Five particles on a line with contact forces, of masses 3, 3, 2, 2 and 1

In the 1D continuum (ħ = 1), five particles with masses 3, 3, 2, 2 and 1 have
H = p₁²/6 + p₂²/6 + p₃²/4 + p₄²/4 + p₅²/2 − 2δ(x₁₂) − 2δ(x₁₅) − 2δ(x₂₅) − δ(x₃₄) − 2δ(x₃₅) − 2δ(x₄₅).
E is the bottom of the spectrum at zero total momentum, with no exchange symmetry imposed. Here xᵢⱼ = xᵢ − xⱼ.

Final and intermediate bounds are rounded outwards (lower ones down, upper ones up). Percentage gaps come from the printed bounds.

1. Pairs. If the momentum k is conjugate to a separation x, the lowest level of ak² − gδ(x) is −g²/(4a). A sum of such terms is at least the sum of their minima, and repulsions can be dropped. If each particle splits its kinetic energy equally among its attractive pairs, they get a = 1/6, 5/24, 5/24, 1/4, 1/4, 1/4, and E ≥ −(4/(1/6) + 2·4/(5/24) + 1/(1/4) + 2·4/(1/4))/4 = −24.6.

2. Local energy. The kinks of ψ = exp(−(1/6)(18|x₁₂| + 9|x₁₅| + 9|x₂₅| + 6|x₃₄| + 8|x₃₅| + 8|x₄₅|)) cancel every δ. With the particles in a given order, ψ decays along each gap at a rate that sums the coefficients across it. Let Q = Σ (change of rate at a particle)²/(its mass). With rates in units of 1/6, Hψ/ψ = −(1/72)Q. Up to symmetry, with relative multiplicities marked ×, the orders are
12345 (×2): rates 27, 18, 32, 34; Q = 27²/3 + 9²/3 + 14²/2 + 2²/2 + 34² = 1526
12354 (×2): rates 27, 18, 32, 14; Q = 27²/3 + 9²/3 + 14²/2 + 18² + 14²/2 = 790
12534 (×2): rates 27, 18, 16, 14; Q = 27²/3 + 9²/3 + 2² + 2²/2 + 14²/2 = 374
13245 (×2): rates 27, 41, 32, 34; Q = 27²/3 + 14²/2 + 9²/3 + 2²/2 + 34² = 1526
13254 (×2): rates 27, 41, 32, 14; Q = 27²/3 + 14²/2 + 9²/3 + 18² + 14²/2 = 790
13425 (×2): rates 27, 41, 43, 34; Q = 27²/3 + 14²/2 + 2²/2 + 9²/3 + 34² = 1526
13452 (×2): rates 27, 41, 43, 27; Q = 27²/3 + 14²/2 + 2²/2 + 16² + 27²/3 = 842
13524 (×2): rates 27, 41, 41, 14; Q = 27²/3 + 14²/2 + 27²/3 + 14²/2 = 682
13542: rates 27, 41, 41, 27; Q = 27²/3 + 14²/2 + 14²/2 + 27²/3 = 682
15234 (×2): rates 27, 43, 16, 14; Q = 27²/3 + 16² + 27²/3 + 2²/2 + 14²/2 = 842
15324 (×2): rates 27, 43, 41, 14; Q = 27²/3 + 16² + 2²/2 + 27²/3 + 14²/2 = 842
31245 (×2): rates 14, 41, 32, 34; Q = 14²/2 + 27²/3 + 9²/3 + 2²/2 + 34² = 1526
31254 (×2): rates 14, 41, 32, 14; Q = 14²/2 + 27²/3 + 9²/3 + 18² + 14²/2 = 790
31425 (×2): rates 14, 41, 43, 34; Q = 14²/2 + 27²/3 + 2²/2 + 9²/3 + 34² = 1526
31524: rates 14, 41, 41, 14; Q = 14²/2 + 27²/3 + 27²/3 + 14²/2 = 682
34125 (×2): rates 14, 16, 43, 34; Q = 14²/2 + 2²/2 + 27²/3 + 9²/3 + 34² = 1526
By Barta's inequality a worst order, 12345, gives E ≥ −(1/72)·1526 = −763/36 ≥ −21.20.

3. The same ψ as a trial state. An order's weight is its relative multiplicity (1 unless marked) over the product of its rates:
Σ weights = 2/528768 + 2/217728 + 2/108864 + 2/1204416 + 2/495936 + 2/1618434 + 2/1285227 + 2/635418 + 1/1225449 + 2/260064 + 2/666414 + 2/624512 + 2/257152 + 2/839188 + 1/329476 + 2/327488 = 11/142884 ≤ 0.000076986,
Σ weights·Q = 3052/528768 + 1580/217728 + 748/108864 + 3052/1204416 + 1580/495936 + 3052/1618434 + 1684/1285227 + 1364/635418 + 682/1225449 + 1684/260064 + 1684/666414 + 3052/624512 + 1580/257152 + 3052/839188 + 682/329476 + 3052/327488 = 151/2268 ≥ 0.066578,
so E ≤ −(1/72)·0.066578/0.000076986 ≤ −12.01.

Result: −21.20 ≤ E ≤ −12.01. Relative to the trial state's total binding, 12.01, the gaps are 105% (equal shares) and 76.5% (local energy). Orders equivalent to 12345 hold 4.9% of ψ², and those equivalent to 12534, with the largest weight, hold 23.9%.

The same argument bounds each pair of fragments. Their largest Q add up to one of these values, each shown for one split:
2345 and 1: 9²/3 + 14²/2 + 2²/2 + 25² = 752
1245 and 3: 27²/3 + 9²/3 + 8²/2 + 26² = 978
1234 and 5: 18²/3 + 18²/3 + 6²/2 + 6²/2 = 252
345 and 12: 14²/2 + 2²/2 + 16² + 18²/3 + 18²/3 = 572
245 and 13: 9²/3 + 8²/2 + 17² = 348
234 and 15: 6²/2 + 6²/2 + 9²/3 + 9² = 144
125 and 34: 27²/3 + 9²/3 + 18² + 6²/2 + 6²/2 = 630
124 and 35: 18²/3 + 18²/3 + 8²/2 + 8² = 312
So the break-up threshold is at least −(1/72)·978 ≥ −13.59, which is too low for −12.01 to prove binding.